Frustrating spins 1 and 3/2 on a pair of butterflies linked at the bodies

Sites 1, 2, 5, 6 have spin s = 3/2; sites 3, 4, 7, 8 have spin s = 1. H = Σ J Sᵢ·Sⱼ over 12 bonds:
J = 4 on 1–5, 2–6
J = 1 on 1–2, 1–4, 2–3, 5–6, 5–7, 5–8
J = x on 1–3, 2–4, 6–7, 6–8
As x rises from 0, bound the first point x* at which the ground state's total spin changes.

Bounds are rounded outwards (lower ones down, upper ones up), and the intercepts and slopes of the states' lines are rounded up. Percentages come from the printed bounds.

Write H = A + xB. For x ≤ 0, Lieb–Mattis applies to the sublattices {1,3,6,7,8} and {2,4,5}, of spins 2×3/2 + 3×1 = 6 and 2×3/2 + 1 = 4, so S = 2. Let E be the lowest energy with S = 2, and F that of the other 10 sectors. Certified diagonalization (0.4 s) gives, at x = 0:
S | multiplets | energy ≥ | slope ⟨B⟩ ≤
0 | 168 | −34.865 | 0.795
1 | 451 | −35.652 | 2.741
2 | 601 | −36.484 | 4.664
3 | 598 | −35.625 | 3.832
4 | 482 | −34.172 | 2.739
5 | 322 | −29.489 | 2.965
The 5 sectors left out have energy ≥ −22.644.

Split B into solvable pieces, with S(…) summing spins:
  S₆·S(7,8) ≥ −(3/2)×(2 + 1) = −4.5
  S₁·S₃ ≥ −1×(3/2 + 1) = −2.5
  S₂·S₄ ≥ −1×(3/2 + 1) = −2.5
So B ≥ −4.5 − 2.5 − 2.5 = −9.5. By Weyl, F ≥ −35.652 − 9.5x while E's state at x = 0 gives E ≤ −36.483 + 4.664x, so x* ≥ 0.831/14.164 ≥ 0.0586.

E and F are concave, so they lie above their chords and below their states' lines ⟨A⟩ + x⟨B⟩. The spin holds while one of E's lines is under F's chords, and has changed once one of F's lines is under E's chords. A coarse scan first finds the spin changed at x = 0.5, so start there.
x = 0.5: E ≥ −34.68 with line −35.076 + 0.795x, and F ≥ −35.152 (S = 0) with line −34.056 − 2.191x.
  −36.483 + 4.664x minus F's chord is −0.831 at 0 and 1.001 at 0.5, so x* ≥ 0.5×0.831/1.832 ≥ 0.22.
  −34.056 − 2.191x minus E's chord is 2.428 at 0 and −0.4715 at 0.5, so x* ≤ 0.5×2.428/2.8995 ≤ 0.42.
x = 0.3: E ≥ −35.196 with line −36.314 + 3.729x, and F ≥ −35.016 (S = 1) with line −35.384 + 1.231x.
  [0, 0.3] is safe: at worst, at 0.3, −35.195 < −35.016.
  −36.314 + 3.729x minus F's chord is −0.1793 at 0.3 and 0.7025 at 0.5, so x* ≥ 0.3 + 0.2×0.1793/0.8818 ≥ 0.340.
  −34.056 − 2.191x minus E's chord is 0.4827 at 0.3 and −0.4715 at 0.5, so x* ≤ 0.3 + 0.2×0.4827/0.9542 ≤ 0.402.
x = 0.37: E ≥ −34.953 with line −36.117 + 3.149x, and F ≥ −34.954 (S = 1) with line −35.141 + 0.509x.
  −36.117 + 3.149x minus F's chord is −0.1563 at 0.3 and 0.00213 at 0.37, so x* ≥ 0.3 + 0.07×0.1563/0.15843 ≥ 0.3690.
  −35.141 + 0.509x minus E's chord is 0.00033 at 0.37 and −0.2065 at 0.5, so x* ≤ 0.37 + 0.13×0.00033/0.20683 ≤ 0.3703.
x = 0.3695: E ≥ −34.9544 with line −36.1197 + 3.154x, and F ≥ −34.954 (S = 1) with line −35.1438 + 0.514x.
  [0.3, 0.3695] is safe: at worst, at 0.3695, −34.9542 < −34.9540.
  −36.1197 + 3.154x minus F's chord is −0.000297 at 0.3695 and 0.00128 at 0.37, so x* ≥ 0.3695 + 0.0005×0.000297/0.001577 ≥ 0.3695.
  −35.1438 + 0.514x minus E's chord is 0.000523 at 0.3695 and −0.00062 at 0.37, so x* ≤ 0.3695 + 0.0005×0.000523/0.001143 ≤ 0.3698.

So 0.3695 ≤ x* ≤ 0.3698. The width is 0.081% of the lower end, and Weyl's bound reached 16% of that end. To first order in x, S = 0 would cross at (−34.865 + 36.484)/(4.664 − 0.795) ≈ 0.418. Classical spins start to cant near 0.429. Further diagonalization finds a ground state with S = 1 at x = 0.371; S = 0 at x = 0.5, 1, 1.5, 2, 3, 5 and 10.